A moment hierarchy for spins 1/2 on a ring of 18 with third-neighbour bonds

All 18 sites have spin s = 1/2. H = Σ J Sᵢ·Sⱼ over 36 bonds:
J = 2 on 1–4, 1–16, 2–5, 2–17, 3–6, 3–18, 4–7, 5–8, 6–9, 7–10, 8–11, 9–12, 10–13, 11–14, 12–15, 13–16, 14–17, 15–18
J = 1 on the path 1–2–…–18, 1–18
It has 262,144 states and 36 site symmetries. Enclose its ground-state energy E₀.

Bounds are rounded outwards (lower ones down, upper ones up). Gaps and percentages come from the printed bounds.

Luttinger–Tisza. The matrix J has det(x − J) = (x + 6)(x + 3)²(x − 3)²(x − 6)(x³ + 6x² + 9x + 3)²(x³ − 6x² + 9x − 3)². Its lowest eigenvalue is −6, so J + μ ⪰ 0 for μ = 6. Then H + ½Σ μSᵢ² is a sum of squares, and E₀ ≥ −½Σ μ s(s+1) = −½(18×6×0.75) ≥ −40.500. With s² instead, unentangled states have ⟨H⟩ ≥ −13.500.

Or split H into solvable pieces and their symmetry images, and add up the minima. S(A) sums the spins on the sites A:
  0.5 S₁·S(2,4,16) ≥ −0.5×(1/2)×(3/2 + 1) = −0.625 [36 images]
Pairs in several pieces get their full J: 2×0.5 = 1 on 1–2; 4×0.5 = 2 on 1–4 (and pairs equivalent by symmetry). So E₀ ≥ −36×0.625 = −22.5. Luttinger–Tisza's optimum would make 0.5 S₁·S(2,4,16) ≈ −1.12, below its minimum.

Singlets on 1–16, 2–17, 3–18, 4–7, 5–8, 6–9, 10–13, 11–14, 12–15 give E₀ ≤ −9×1.5 = −13.5.

Matrix-product states of spin 0 keeping 10, 30, 100 and 126 multiplets (2 s) certify E₀ ≤ −19.116, −19.415, −19.437 and −19.437. From below, minimize ⟨H⟩ over moments that obey ⟨O†O⟩ ≥ 0 for O in a growing span of operators, and two commutator conditions that any ground state meets. Quadratics are Sᵢ·Sⱼ, Sᵢ×Sⱼ and the symmetric traceless tensors SᵢᵃSⱼᵇ. Gaps are relative to the best trial energy, −19.437:
  the identity and the 18 spins, which is Luttinger–Tisza with the best μ (9 moments, <0.1 s): E₀ ≥ −40.500, gap 108%
  + quadratics on the 36 bonds (75 moments, <0.1 s): E₀ ≥ −20.183, gap 3.8%
  + quadratics on 90 pairs within distance 2 (260 moments, 0.2 s): E₀ ≥ −19.998, gap 2.9%
  + quadratics on all 153 pairs (317 moments, 0.4 s): E₀ ≥ −19.718, gap 1.4%
  + ⟨[H, Sᵢ·Sⱼ×Sₖ]⟩ = 0 (317 moments, 0.3 s): E₀ ≥ −19.712, gap 1.4%
  + ⟨[O†, [H, O]]⟩ ≥ 0 (317 moments, 2 s): E₀ ≥ −19.603, gap 0.85%
  + Sᵢ(Sⱼ·Sₖ) and Sᵢ·Sⱼ×Sₖ on connected sites (1775 moments, 8 s): E₀ ≥ −19.487, gap 0.26%
So −1.0827 ≤ E₀/18 ≤ −1.0798. Entanglement gains at least −13.5 + 19.437 = 5.937, and the enclosure's width, 0.05, is 0.84% of that.

The quadratics gain 20.782 in reaching −19.718. That bound falls to −19.898 (under 1% of the gain lost) without Sᵢ·Sⱼ, falls to −19.802 (under 1% of the gain lost) without Sᵢ×Sⱼ and falls to −19.730 (under 1% of the gain lost) without the tensors.

Uncertified mean ⟨Sᵢ·Sⱼ⟩ in the last relaxation (trial state in brackets), for 144 of the 153 pairs:
  distance 1: −0.270 (−0.267) on 18 pairs like 1–2, −0.406 (−0.406) on 18 pairs like 1–4
  distance 2: 0.202 (0.201) on 18 pairs like 1–3, 0.194 (0.194) on 18 pairs like 1–5, 0.204 (0.205) on 18 pairs like 1–7
  distance 3: −0.186 (−0.186) on 18 pairs like 1–6, −0.179 (−0.180) on 18 pairs like 1–8
  distance 4: 0.166 (0.167) on 18 pairs like 1–9
The pieces' gap of 16% arises as the trial state's unrounded correlations give 0.5 S₁·S(2,4,16) ≈ −0.54 against −0.625.

With ⟨H⟩ at most the trial energy, quadratics and commutators certify that in any ground state ⟨Sᵢ·Sⱼ⟩, averaged over the 18 pairs like 1–2, is in [−0.296, −0.234], out of [−0.75, 0.25]. Likewise S(S+1) ≤ 0.6, so the total spin is 0. As no loop is frustrated, Lieb–Mattis agrees.